Testing a trial state with one node for a quadratic-plus-quartic potential on the line

(a) A particle on the line has H = −d²/dx² + V with V = x⁴ + 4x² (ħ²/2m = 1). E₀ < E₁ < … are its levels among odd states. Writing ψ = xf(|x|) makes f a radial function in 3 dimensions, with ∇²f = f″ + 2f′/x and weight x². Below, x stands for |x|. The state f = (x − 3/5)φ with φ = x e^(−4x) has as many nodes as the eigenfunction of E₁, and mean energy C. Prove or refute the claim E₁ ≤ C.
(b) As in (a), with V = 2x⁴ + 4x² and f = (x − 7/12)φ.
(c) As in (a), with V = 9x⁴ + 4x² and f = (x − 1/2)φ.

Bounds are rounded outwards (lower ones down, upper ones up), and C is rounded towards E₁. Gaps and percentages come from the rounded numbers as printed.

(a) The variational principle covers the trial state only if it is orthogonal to the exact lowest state. Here f′/φ = −4x + 22/5 − 3/(5x). Averaging over the normalized φ², ⟨xⁿ⁺¹⟩/⟨xⁿ⟩ = (n + 5)/8, so ⟨1/x²⟩ = 16/3, ⟨1/x⟩ = 2, ⟨x⟩ = 5/8, ⟨x²⟩ = 15/32, ⟨x³⟩ = 105/256, ⟨x⁴⟩ = 105/256, ⟨x⁵⟩ = 945/2048 and ⟨x⁶⟩ = 4725/8192. Then
  norm = ⟨x² − 6x/5 + 9/25⟩ = 15/32 − 3/4 + 9/25 = 63/800
  kinetic = ⟨16x² − 176x/5 + 604/25 − 132/(25x) + 9/(25x²)⟩ = 15/2 − 22 + 604/25 − 264/25 + 48/25 = 51/50
  potential = ⟨x⁶ − 6x⁵/5 + 109x⁴/25 − 24x³/5 + 36x²/25⟩ = 4725/8192 − 567/1024 + 2289/1280 − 63/32 + 27/40 = 21201/40960
so C = (51/50 + 21201/40960)/(63/800) = 34989/1792 > 19.525.

The harmonic potential V₀ = 25x²/4 has levels eₙ = (5/2)(4n + 3). Since
  V − V₀ + 81/64 = x⁴ − 9x²/4 + 81/64 = (x² − 9/8)² ≥ 0
min–max gives E₁ ≥ 35/2 − 81/64 = 1039/64.

A second Ritz value is always an upper bound. Take φ = e^(−4x²/3) and the orthogonal χ = (x² − 9/16)φ. Matrix elements are taken as (g, Hh) = ∫(g′h′ + Vgh). Averaging over the normalized φ², ⟨xⁿ⁺²⟩/⟨xⁿ⟩ = 3(n + 3)/16, so ⟨x²⟩ = 9/16, ⟨x⁴⟩ = 135/256, ⟨x⁶⟩ = 2835/4096 and ⟨x⁸⟩ = 76545/65536. Then
  (φ, Hφ) = ⟨x⁴ + 100x²/9⟩ = 135/256 + 25/4 = 1735/256
  (φ, Hχ) = ⟨x⁶ + 1519x⁴/144 − 139x²/12⟩ = 2835/4096 + 22785/4096 − 417/64 = −267/1024
  (χ, Hχ) = ⟨x⁸ + 719x⁶/72 − 17549x⁴/768 + 865x²/64⟩ = 76545/65536 + 226485/32768 − 789705/65536 + 7785/1024 = 119025/32768
  ‖χ‖² = ⟨x⁴ − 9x²/8 + 81/256⟩ = 135/256 − 81/128 + 81/256 = 27/128
The Ritz values solve (E − 1735/256)(E − 13225/768) = 7921/24576, so E₀ ≤ 9215/768 − √((2005/384)² + 7921/24576) < 6.747 and E₁ ≤ 9215/768 + √((2005/384)² + 7921/24576) < 17.251. That is less than C, so the claim is true here.

So 16.234 ≤ E₁ ≤ 17.251, a gap of 9.7% of the spacing E₁ − E₀ (10.5). Numerically (uncertified) E₁ ≈ 17.2085. On the same scale the lower bound misses it by 9.3%, and the upper by 0.40%.

(b) Here f′/φ = −4x + 13/3 − 7/(12x). Averaging over the normalized φ², ⟨xⁿ⁺¹⟩/⟨xⁿ⟩ = (n + 5)/8, so ⟨1/x²⟩ = 16/3, ⟨1/x⟩ = 2, ⟨x⟩ = 5/8, ⟨x²⟩ = 15/32, ⟨x³⟩ = 105/256, ⟨x⁴⟩ = 105/256, ⟨x⁵⟩ = 945/2048 and ⟨x⁶⟩ = 4725/8192. Then
  norm = ⟨x² − 7x/6 + 49/144⟩ = 15/32 − 35/48 + 49/144 = 23/288
  kinetic = ⟨16x² − 104x/3 + 211/9 − 91/(18x) + 49/(144x²)⟩ = 15/2 − 65/3 + 211/9 − 91/9 + 49/27 = 53/54
  potential = ⟨2x⁶ − 7x⁵/3 + 337x⁴/72 − 14x³/3 + 49x²/36⟩ = 4725/4096 − 2205/2048 + 11795/6144 − 245/128 + 245/384 = 8855/12288
so C = (53/54 + 8855/12288)/(23/288) = 188239/8832 > 21.31.

The harmonic potential V₀ = 9x² has levels eₙ = 3(4n + 3). Since
  V − V₀ + 25/8 = 2x⁴ − 5x² + 25/8 = 2(x² − 5/4)² ≥ 0
min–max gives E₁ ≥ 21 − 25/8 = 143/8.

Take φ = e^(−3x²/2) and the orthogonal χ = (x² − 1/2)φ. Averaging over the normalized φ², ⟨xⁿ⁺²⟩/⟨xⁿ⟩ = (n + 3)/6, so ⟨x²⟩ = 1/2, ⟨x⁴⟩ = 5/12, ⟨x⁶⟩ = 35/72 and ⟨x⁸⟩ = 35/48. Then
  (φ, Hφ) = ⟨2x⁴ + 13x²⟩ = 5/6 + 13/2 = 22/3
  (φ, Hχ) = ⟨2x⁶ + 12x⁴ − 25x²/2⟩ = 35/36 + 5 − 25/4 = −5/18
  (χ, Hχ) = ⟨2x⁸ + 11x⁶ − 49x⁴/2 + 53x²/4⟩ = 35/24 + 385/72 − 245/24 + 53/8 = 29/9
  ‖χ‖² = ⟨x⁴ − x² + 1/4⟩ = 5/12 − 1/2 + 1/4 = 1/6
The Ritz values solve (E − 22/3)(E − 58/3) = 25/54, so E₀ ≤ 40/3 − √(6² + 25/54) = 40/3 − √11814/18 < 7.30 and E₁ ≤ 40/3 + √(6² + 25/54) = 40/3 + √11814/18 < 19.38. That is less than C, so the claim is true here.

So 17.87 ≤ E₁ ≤ 19.38, a gap of 13% of the spacing E₁ − E₀ (12.0). Numerically (uncertified) E₁ ≈ 19.267. On the same scale the lower bound misses it by 12%, and the upper by 0.94%.

(c) Here f′/φ = −4x + 4 − 1/(2x). Averaging over the normalized φ², ⟨xⁿ⁺¹⟩/⟨xⁿ⟩ = (n + 5)/8, so ⟨1/x²⟩ = 16/3, ⟨1/x⟩ = 2, ⟨x⟩ = 5/8, ⟨x²⟩ = 15/32, ⟨x³⟩ = 105/256, ⟨x⁴⟩ = 105/256, ⟨x⁵⟩ = 945/2048 and ⟨x⁶⟩ = 4725/8192. Then
  norm = ⟨x² − x + 1/4⟩ = 15/32 − 5/8 + 1/4 = 3/32
  kinetic = ⟨16x² − 32x + 20 − 4/x + 1/(4x²)⟩ = 15/2 − 20 + 20 − 8 + 4/3 = 5/6
  potential = ⟨9x⁶ − 9x⁵ + 25x⁴/4 − 4x³ + x²⟩ = 42525/8192 − 8505/2048 + 2625/1024 − 105/64 + 15/32 = 19905/8192
so C = (5/6 + 19905/8192)/(3/32) = 80195/2304 > 34.80.

Let ξ = P exp(−∫W dx) have one node in x > 0. States that vanish at ξ's node form a subspace of codimension one, on which Barta's argument works on each side, so E₁ ≥ inf U with U = Hξ/ξ = V + div W − W² + (2WP′ − ∇²P)/P and div W = W′ + 2W/x. W is chosen to cancel the pole, and primes mean d/dx. Take P = x² − 1/3 and W = 9x/2. Then
  2WP′ − ∇²P = 18x² − 6 = 18(x² − 1/3)
  V + div W − W² = 9x⁴ − 65x²/4 + 27/2
  U = 9x⁴ − 65x²/4 + 63/2
  U − 193/8 = 9x⁴ − 65x²/4 + 59/8 = 9(x² − 65/72)² + 23/576 ≥ 0
so E₁ ≥ 193/8 > 24.12.

Take φ = e^(−9x²/4) and the orthogonal χ = (x² − 1/3)φ. Averaging over the normalized φ², ⟨xⁿ⁺²⟩/⟨xⁿ⟩ = (n + 3)/9, so ⟨x²⟩ = 1/3, ⟨x⁴⟩ = 5/27, ⟨x⁶⟩ = 35/243 and ⟨x⁸⟩ = 35/243. Then
  (φ, Hφ) = ⟨9x⁴ + 97x²/4⟩ = 5/3 + 97/12 = 39/4
  (φ, Hχ) = ⟨9x⁶ + 85x⁴/4 − 205x²/12⟩ = 35/27 + 425/108 − 205/36 = −25/54
  (χ, Hχ) = ⟨9x⁸ + 73x⁶/4 − 199x⁴/6 + 457x²/36⟩ = 35/27 + 2555/972 − 995/162 + 457/108 = 979/486
  ‖χ‖² = ⟨x⁴ − 2x²/3 + 1/9⟩ = 5/27 − 2/9 + 1/9 = 2/27
The Ritz values solve (E − 39/4)(E − 979/36) = 625/216, so E₀ ≤ 665/36 − √((157/18)² + 625/216) < 9.59 and E₁ ≤ 665/36 + √((157/18)² + 625/216) < 27.36. That is less than C, so the claim is true here.

So 24.12 ≤ E₁ ≤ 27.36, a gap of 18% of the spacing E₁ − E₀ (17.6). Numerically (uncertified) E₁ ≈ 27.136. On the same scale the lower bound misses it by 17%, and the upper by 1.3%.